Enclosing the natural occupation numbers of ozonide

Ozonide, O₃⁻, lies in the yz plane, with z pointing from O along the bisector of its two equal bonds. It has O–O′ = 1.35 Å and ∠O′OO′ = 116°. Ĥ is the Coulomb Hamiltonian of 19 electrons (6 more are frozen) in 12 orbitals: 3a₁² 2b₂² 4a₁² 5a₁² 3b₂² 1b₁² 4b₂² 1a₂² 6a₁² 2b₁¹ of Hartree–Fock (ROHF) in aug-cc-pVDZ, and the 2 virtual combinations closest to the STO-3G space. Its rounded integrals define a finite-basis problem, not the continuum one. Energies are in mEh, with totals counted from E(ROHF) = −224.388 Eh. The spin-averaged Fock levels are 3a₁ −1330 (59% on O), 2b₂ −1049 (81% on O′), 4a₁ −785 (64% on O′), 5a₁ −452 (54% on O), 3b₂ −431 (64% on O′), 1b₁ −409 (59% on O′), 4b₂ −214 (99% on O′), 1a₂ −212 (100% on O′), 6a₁ −211 (83% on O′), 2b₁ 52 (61% on O), 7a₁ 643 (66% on O′) and 5b₂ 737 (56% on O′). Percentages are uncertified weights of orbitals on sets of like atoms and, below, of vectors in excitations i → a of the ROHF determinant (only the largest are listed).

ψ is the lowest of 2106 ²B₁ states (in C₂v), and n₁ ≥ … ≥ n₁₂ are the eigenvalues of its spin-summed one-electron density matrix. Given sharp floors L under its energy and β under the next level, bound them from the energies E and occupations of trial states φ: configuration interaction truncated by excitation rank. Bounds are rounded outwards. Widths are taken from the printed bounds; other table entries, intermediate steps and diagnostics use unrounded values.

As an exception, sums of occupations come from their rounded bounds. The margin (±) from Weyl's inequality is rounded up.

The second ²B₁ level (68% 1b₁ → 2b₁), rounded down, is β = 135. A verified Cholesky factorization of Ĥ − β plus a rank-one term proves that only ψ lies below it (this step needs the whole matrix, and is not timed below). A converged Temple bound gives L ≈ −136.6942. By Eckart, the angle between φ and ψ has sin²θ ≤ (E − L)/(β − L). Half of any orbital's occupation is a probability, sin²α, and no measurement separates two states by more than their angle, so α moves by at most θ. By min–max this holds for each n_k.

CISDT lies 4.4644 above L, so θ ≤ arcsin √(4.4644/271.694) ≈ 0.1286. Its n₁₁ = 0.0664 has α = 0.1832, so ψ's lies between 2 sin²(0.1832 − θ) and 2 sin²(0.1832 + θ), in [0.005, 0.189]. Its n₉ = 1.9439 has α = 1.4025, so ψ's lies between 2 sin²(1.4025 − θ) and 2 sin²(1.4025 + θ), in [1.828, 1.997]. Weyl's inequality with the trace distance gives only n₁₁ = 0.0664 ± 0.257, which does not even prove it positive. The last column divides by the uncertified true n₁₁ = 0.0723.
φ | dimension | ms to find φ | E − L | θ ≤ | true θ (uncertified) | n₉ of φ | of ψ | n₁₁ of φ | of ψ | width/n₁₁
ROHF | 1 | <0.1 | 137 | 0.789 | 0.35 | 2 | [0.993, 2] | 0 | [0, 1.007] | 14
CIS | 16 | 0.2 | 135 | 0.781 | 0.35 | 1.9983 | [0.950, 2] | 0.0017 | [0, 1.050] | 15
CISD | 167 | 1 | 8.81 | 0.182 | 0.078 | 1.9474 | [1.772, 2] | 0.0589 | [0, 0.240] | 3.3
CISDT | 738 | 40 | 4.46 | 0.129 | 0.042 | 1.9439 | [1.828, 1.997] | 0.0664 | [0.005, 0.189] | 2.5
CISDTQ | 1651 | 440 | 0.0897 | 0.0182 | 0.0051 | 1.9392 | [1.926, 1.952] | 0.0720 | [0.059, 0.087] | 0.39

With CISDTQ's θ ≤ 0.0182, the largest occupations are:
occupation | φ's natural orbital | in φ | α | in ψ
n₁ | 82% 3a₁ | 1.9986 | 1.5446 | [1.9960, 1.9999]
n₂ | 90% 2b₂ | 1.9981 | 1.5396 | [1.9951, 1.9997]
n₃ | 66% 4a₁ | 1.9975 | 1.5352 | [1.9942, 1.9994]
n₄ | 82% 4b₂ | 1.9931 | 1.5122 | [1.9882, 1.9968]
n₅ | 47% 6a₁ | 1.9921 | 1.5079 | [1.9868, 1.9960]
n₆ | 98% 1b₁ | 1.9773 | 1.4641 | [1.968, 1.985]
n₇ | 100% 1a₂ | 1.9700 | 1.4480 | [1.960, 1.979]
n₈ | 49% 5a₁ | 1.9511 | 1.4137 | [1.939, 1.962]
n₉ | 73% 3b₂ | 1.9392 | 1.3956 | [1.926, 1.952]
n₁₀ | 98% 2b₁ | 1.0505 | 0.8106 | [1.014, 1.087]
n₁₁ | 100% 7a₁ | 0.0720 | 0.1909 | [0.059, 0.087]

The weak occupations, from n₁₁ on and including those not shown, add up to [0.107, 0.161], while 19 less the others gives [0.04, 0.24]. Between 0.02 and 1.98, a common rule for choosing active orbitals, lie n₇ to n₁₂, and n₆ remains undecided. Lowering L by 0.1 would widen n₁₁ to [0.053, 0.093], by 1 to [0.032, 0.127] and by 10 to [0, 0.277].

Varying O–O′, with new orbitals, CISDTQ gives:
O–O′ | E − L | β − L | θ ≤ | n₉ of φ | of ψ | n₁₁ of φ | of ψ
1.20 Å | 0.0220 | 402 | 0.00741 | 1.9664 (3b₂) | [1.9625, 1.9702] | 0.0396 (7a₁) | [0.0355, 0.0439]
1.35 Å | 0.0897 | 272 | 0.0182 | 1.9392 (3b₂) | [1.926, 1.952] | 0.0720 (7a₁) | [0.059, 0.087]
1.60 Å | 0.521 | 132 | 0.0628 | 1.8836 (3b₂) | [1.817, 1.936] | 0.1415 (7a₁) | [0.084, 0.213]
1.80 Å | 1.25 | 67 | 0.138 | 1.8321 (4b₂) | [1.650, 1.952] | 0.2170 (7a₁) | [0.077, 0.416]
2.20 Å | 2.35 | 9 | 0.522 | 1.5568 (3b₂) | [0.561, 2] | 0.7524 (7a₁) | [0.038, 1.714]